Two proposed lower bounds for masses 3, 1 and 1 and charges −1, −1/2 and 5/4

In the 3D continuum (ħ = 1), three particles with masses 3, 1 and 1 and charges −1, −1/2 and 5/4 have
H = p₁²/6 + p₂²/2 + p₃²/2 + 1/(2r₁₂) − 5/(4r₁₃) − 5/(8r₂₃).
E is the bottom of the spectrum at zero total momentum, with no exchange symmetry imposed.
Test these claims.
(a) Particle 1 has at least −75/128, and screens particle 2's attraction from 5/8 to 1/8, so E ≥ −75/128 − (1/2)·(1/8)²/2.
(b) With reduced masses 3/4 and 1/2, the cross term p₁·p₂ vanishes for s orbitals and the repulsion is positive, so E ≥ −75/128 − 25/256.

Final and intermediate bounds are rounded outwards (lower ones down, upper ones up) unless marked otherwise, with their coefficients rounded in the safe direction and the masses around a fixed centre up. The gap comes from the printed bounds.

1. A trial state. Any state's mean energy bounds E from above. Put r₁₂ = x + y, r₁₃ = x + z, r₂₃ = y + z, with volume r₁₂r₁₃r₂₃ dx dy dz. For the weight exp(−αx − βy − γz), let Π = αβγ. In units of 1/Π³, the overlap (the integral of 1) is 2(α + β + γ)(αβ + αγ + βγ) − 4Π, and the integral of 1/r₁₂ is 2α²β² + (α + β + γ)Π. By parts, ψ = e^(−F) has ⟨p²⟩ = ⟨∇²F⟩/2. Take ψ = exp(−r₁₂/2 − 6r₁₃).
ψ² has (α, β, γ) = (13, 1, 12), Π = 156 and overlap 2·26·181 − 4·156 = 8788. 1/r₁₂ gives 2·13² + 4056 = 4394, 1/r₁₃ gives 2·156² + 4056 = 52728 and 1/r₂₃ gives 2·12² + 4056 = 4344.
Then p₁² gives (1/2)·4394 + 6·52728 = 318565, p₂² gives (1/2)·4394 = 2197 and p₃² gives 6·52728 = 316368. The kinetic energy is (1/6)·318565 + (1/2)·2197 + (1/2)·316368 = 637130/3 and the net attraction is −(1/2)·4394 + (5/4)·52728 + (5/8)·4344 = 66428.
Multiplying the exponents by λ gives ⟨H⟩ ≤ 24.167λ² − 7.5589λ. At λ ≈ 0.1564, E ≤ −7.5589²/(4·24.167) ≤ −0.5910.

2. A bound that holds. Since p₃² = (p₁ + p₂)² = 0.384p₁² − 48p₂²/77 + (125/77)(0.616p₁ + p₂)², the kinetic energy is at least that of masses 1.40 and 2.66 around a fixed centre. Without 1/(2r₁₂) the ground state is exp(−7r₁₃/4 − 1.6625r₂₃), at −35/32 − 133/256 = −413/256, and the next level is 399/1024 higher. The bare ground state has ⟨r₁₂⟩ = 3/(7/2) + 3/3.325 − (3·(7/4)² + 7·(7/4)·1.6625 + 3·1.6625²)/(2·3.4125³) ≤ 1.284, so by Cauchy–Schwarz 1/(2r₁₂) is at least (1/2)/1.284 times its projector. That lifts this one state and leaves the next level where it is.
E ≥ −413/256 + min((1/2)/1.284, 399/1024) ≥ −1.2239.

3. The claims.
(a) comes to −0.5899 (rounded down), and is false: the trial state lies at least 0.0011 below it. By Newton's theorem 1/(2r₂₃) is the most that a spherical cloud can repel, so this is an upper bound.
(b) comes to about −0.6836, which the bounds here don't decide. The argument fails. The term p₁·p₂ takes both signs, and a correlated state can make it negative.

Result: −1.2239 ≤ E ≤ −0.5910. The gap is 107% of the trial state's total binding, 0.5910.